⁵⁵Ca in the f7/2–p3/2–p1/2–f5/2 shell model with pairing and quadrupole forces, spin 5/2

⁵⁵Ca is modelled as 15 neutrons outside an inert ⁴⁰Ca core, in the finite basis of the orbits 0f7/2, 1p3/2, 1p1/2 and 0f5/2 at ε = 0, 2.1, 4 and 6.5 MeV. They interact only through pairing of time-reversed states, with G = 0.3 MeV (so that a J = 0 pair in one orbit gains (j + ½)G), and the force −0.12 MeV·(r₁r₂/b²)² P₂(cos θ₁₂) between distinct nucleons, for oscillator orbitals of length b. Bound E, the lowest of the 253 levels with spin I = 5/2.

Bounds are rounded outwards (lower ones down, upper ones up). Gaps come from the printed numbers, and each set of other percentages is rounded to sum to 100%, counting any unlisted rest.

Some diagonal elements of the interaction V, in MeV:
p3/2–p3/2, J = 0, 2: −1.09, 0.29
p3/2–p1/2, J = 1, 2: 0.49, 0.10
p3/2–f5/2, J = 1…4: −0.36, −0.01, 0.37, −0.10
p1/2–p1/2, J = 0: −0.30
p1/2–f5/2, J = 2, 3: −0.07, 0.34
f5/2–f5/2, J = 0, 2, 4: −1.46, −0.06, 0.28
Between J = 0 pairs in f7/2, p3/2, p1/2, f5/2, V ≈ [−1.78, −1.46, −0.60, −1.12; −1.46, −1.09, −1.11, −0.85; −0.60, −1.11, −0.30, −1.10; −1.12, −0.85, −1.10, −1.46].

Average over all determinants of (f7/2)⁸ (p3/2)⁴ (p1/2)² (f5/2)¹. Pair counts times means of the unrounded V are 28·0.0398 for f7/2–f7/2, 32·0.1080 for f7/2–p3/2, 8·0.0116 for f7/2–f5/2, 6·0.0620 for p3/2–p3/2, 8·0.2430 for p3/2–p1/2, 4·0.0240 for p3/2–f5/2, 1·(−0.3000) for p1/2–p1/2 and 2·0.1680 for p1/2–f5/2, with a mean of 0 for the other 16 pairs. With Σε = 22.9, this centroid, taken without regard to spin, is 30.01.

H is the sum over 105 pairs of V + (ε₁ + ε₂)/14, whose lowest eigenvalues are at least −4.032 (J = 0), −0.969 (J = 2), −0.556 (J = 4) and −0.445 (J = 2). So E ≥ 105·(−4.032) ≥ −423.36. By Sasaki's bound one pair state holds at most (15 − 1)/2 = 7 pairs, so filling the multiplets gives E ≥ 7·(−4.032) + 35·(−0.969) + 63·(−0.556) ≥ −97.17.

Minimizing ⟨H⟩ over two-body density matrices that obey necessary conditions gives a lower bound. Coupled to good angular momentum, the matrix has 94 entries, with ⟨I²⟩ = 35/4 (which fixes the spin only on average). D, Q and G require ⟨O†O⟩ ≥ 0 for O = aa, a†a† and a†a, and T1 and T2 require ⟨O†O + OO†⟩ ≥ 0 for a†a†a† and a†a†a, in blocks labelled by the rank of O. Where a row's optimum clearly violates a block not yet imposed, one is named.
conditions | blocks, largest size | E ≥ | gap | violated eigenvalue | time
D | 7, 8 | −235.48 | 6030% | G(1): −17 | 30 ms
DQ | 14, 8 | 12.70 | 376% | G(1): −1.7 | 60 ms
DG | 15, 13 | 27.30 | 44% | Q(0): −0.16 | 70 ms
DQG | 22, 13 | 28.10 | 26% | T2(1/2): −0.13 | 70 ms
+T1 | 31, 28 | 28.20 | 23% | T2(1/2): −0.050 | 0.3 s
+T2 | 41, 89 | 28.66 | 13% | – | 3 s
From above, diagonalization (1,346 states, 0.2 s) gives 29.22. So 28.66 ≤ E ≤ 29.22 MeV, with the lower bound from the +T2 row, whose own certificate isn't printed. Gaps to that upper bound are shares of 4.39 MeV, the depth of V's lowest eigenvalue.

In the trial state, the DQG certificate's squares make up its gap of 1.12 MeV (G 89%, Q 11%, D under 1%). Of its 8 G blocks, these matter most. Listed, from unrounded values, are the lowest eigenvalue at the DQ optimum, the MeV lost if the block is dropped, its squares' value in the trial state, and the main transitions in its leading square.
block | eigenvalue | loss | value | transitions
(1) | −1.68 | 0.99 | 0.07 | 87% f5/2→f7/2, 10% f5/2→p3/2
(3) | −0.98 | 0.54 | 0.59 | 42% f7/2→f7/2, 13% f5/2→p1/2, 12% p3/2→f7/2
(2) | −0.98 | 0.30 | 0.31 | 61% f5/2→f7/2, 13% f5/2→p3/2, 10% p3/2→f7/2
(4) | −0.59 | 0.0085 | 0.02 | 62% p1/2→f7/2, 18% f5/2→f7/2, 9% f5/2→p3/2

The orbits' occupations (uncertified), and the number of pairs in the fullest J = 0 state:
optimum | f7/2 | p3/2 | p1/2 | f5/2 | pairs
DQ | 7.02 | 3.19 | 0.88 | 3.91 | 7.39
DQG | 7.85 | 3.64 | 1.58 | 1.93 | 1.59
+T1 | 7.80 | 3.66 | 1.53 | 2.01 | 1.67
+T2 | 7.82 | 3.72 | 1.63 | 1.82 | 1.45
diagonalization | 7.95 | 3.87 | 1.75 | 1.43 | 1.17

With ⟨H⟩ ≤ 29.23 (just above the upper bound) added, the last rung proves that the lowest state has, on average, 7.48 to 8.00 nucleons in f7/2, 3.09 to 4.00 in p3/2, 0.96 to 1.98 in p1/2 and 1.14 to 2.71 in f5/2.